The ground-state spin of spins 1 on a 10-site fragment of the face-centred cubic lattice

All 10 sites have spin s = 1. H = Σ J Sᵢ·Sⱼ over 21 bonds:
J = 4 on 1–4, 1–6, 2–4, 2–5, 2–6, 2–7, 2–9, 3–5, 3–7, 4–6, 4–8, 4–9, 5–7, 5–9, 5–10, 6–8, 6–9, 7–9, 7–10
J = −1 on 1–8, 3–10
Without diagonalizing, which total spin from 0 to 10 has the least energy E(S)? M is the total Sᶻ.

Bounds are rounded outwards (lower ones down, upper ones up). Differences and the percentage come from the printed bounds.

Lieb–Mattis fails on the loop 1–4–6–1, with its 3 antiferromagnetic bonds. A best collinear state turns 4, 5, 6, 7 down and frustrates 2–9, 4–6, 5–7, for an energy −78 + 2×12 = −54 and |M| = 2.

S(A) sums the spins on the sites A, and a ⊗ b → c gives the sizes of two spins and of their sum. In a coupled state Sᵢ acts as gᵢS(A) (projection theorem), with g = 1 at first. Joining A to B adds the energy K times the product S(A)·S(B), where K = Σ J gᵢgⱼ over the bonds between them:
  Align S(1,8) to 2: g = 1/2, inner bonds −1×1 = −1.
  Align S(2,3,9,10) to 4: g = 1/4, inner bonds 4×1 − 1×1 = 3.
  Align S(4,6) to 2: g = 1/2, inner bonds 4×1 = 4.
  Align S(5,7) to 2: g = 1/2, inner bonds 4×1 = 4.
  S(2,3,9,10) with S(5,7), 4 ⊗ 2 → 2: product (6 − 20 − 6)/2 = −10, K = 8×4×(1/4)×(1/2) = 4, energy −40; g scales by (20 − 10)/6 = 5/3 and −2/3.
  S(1,8) with S(2,3,5,7,9,10), 2 ⊗ 2 → 4: product (20 − 6 − 6)/2 = 4, K = 0, energy 0; g scales by 1/2 and 1/2.
  S(1,2,3,5,7,8,9,10) with S(4,6), 4 ⊗ 2 → 2: product (6 − 20 − 6)/2 = −10, K = 4×4×(1/4)×(1/2) + 4×4×(5/24)×(1/2) = 11/3, energy −110/3.
So min E ≤ −1 + 3 + 2×4 − 40 − 110/3 = −200/3, with S = 2. A matrix-product state certifies E(2) ≤ −68.412. Any sector with a lower bound above that is out.

Split H − 11.6M into solvable pieces, whose minima add up to a lower bound. M′ is a piece's own M:
  −2.1 S₁·S₈ − 0.1M′ is least at 1 ⊗ 1 → 2: 2.1×(−1) − 0.1×2 = −2.3; likewise S₃·S₁₀
  −1.8 S₂·S₉ is least at 1 ⊗ 1 → 2: 1.8×(−1) = −1.8
  1.4 S₄·S(1,8) − 2.8M′ is least at 1 ⊗ 2 → 1: 1.4×(−3) − 2.8×1 = −7; likewise S₅·S(3,10), S₆·S(1,8) and S₇·S(3,10)
  0.55 S(1,4,6,8)² − 2.2M′ is least at spin 1: 0.55×2 − 2.2×1 = −1.1; likewise S(3,5,7,10)²
  1.45 S(2,4,6,9)² − 2.9M′ is least at spin 0: 1.45×0 − 2.9×0 = 0; likewise S(2,5,7,9)²
  0.4 S(4,6)·S(1,2,8) − 0.8M′ is least at 2 ⊗ 3 → 1: 0.4×(−8) − 0.8×1 = −4; likewise S(4,6)·S(1,8,9), S(5,7)·S(2,3,10) and S(5,7)·S(3,9,10)
  0.7 S(4,6)·S(1,2,8,9) − 2.1M′ is least at 2 ⊗ 4 → 2: 0.7×(−10) − 2.1×2 = −11.2; likewise S(5,7)·S(2,3,9,10)
Bonds in several pieces get their full J: 1.4 + 1.1 + 0.7 + 2×0.4 = 4 on 1–4; 1.1 − 2.1 = −1 on 1–8; 2.9 + 0.7 + 0.4 = 4 on 2–4; 2×2.9 − 1.8 = 4 on 2–9; 2.9 + 1.1 = 4 on 4–6 (and bonds equivalent by symmetry). The pieces' fields total 2×2.8 + 2.2 + 2.1 + 2×0.8 + 0.1 = 11.6 on 1, 3, 8, 10; 2×2.9 + 2×2.1 + 2×0.8 = 11.6 on 2, 9; 2.9 + 2.8 + 2.2 + 2.1 + 2×0.8 = 11.6 on 4, 5, 6, 7. Subtract the squares' s(s+1) terms, 32. The sum is −2×2.3 − 1.8 − 4×7 − 2×1.1 − 4×4 − 2×11.2 − 32 = −107, so at M = S, E(S) ≥ −107 + 11.6S. That reaches −68.412 at S ≈ 3.33, and excludes S ≥ 4.

A moment bound minimizes ⟨H⟩ requiring only ⟨O†O⟩ ≥ 0 for spin polynomials O of a given degree (at degree 3, scalars and vectors on connected sites), and that S² acts as S(S+1) in the moments used. Optimality adds two facts about a sector's lowest state: ⟨[H, Sᵢ·Sⱼ×Sₖ]⟩ = 0, and ⟨[O, [H, O]]⟩ ≥ 0 for O = Σ c Sᵢ·Sⱼ. Certified bounds on E(S) (costs are for S = 2), with a dash where one wasn't run:
S | multiplets | degree 1 (9 moments, <0.1 s) ≥ | degree 2 (107, <0.1 s) ≥ | + optimality (107, 0.2 s) ≥ | + degree 3 (388, 0.7 s) ≥ | trial ≤
0 | 603 | −86.376 | −59.124 | – | – | –
1 | 1585 | −97.683 | −64.110 | −64.032 | −63.778 | −63.710
2 | 2025 | −105.322 | −68.550 | −68.519 | −68.420 | −68.412
3 | 1890 | −103.051 | −60.998 | −60.889 | −60.443 | −60.377
The spins not listed are already excluded.

Degree 1 removes none; degree 2 removes S = 0, 1 and 3. E(2) is enclosed to 0.008 (0.012% of 68.412). So the ground state has S = 2, as the collinear state suggests. The lowest level of another spin lies between −63.778 + 68.412 = 4.634 and −63.71 + 68.42 = 4.71 higher.

Uncertified mean ⟨Sᶻᵢ⟩ at M = S = 2 in the last relaxation (trial state in brackets): 0.78 (0.78) on {1,3,8,10}, 0.71 (0.71) on {2,9}, −0.63 (−0.63) on {4,5,6,7}. Over all sites they add up to M, apart from rounding.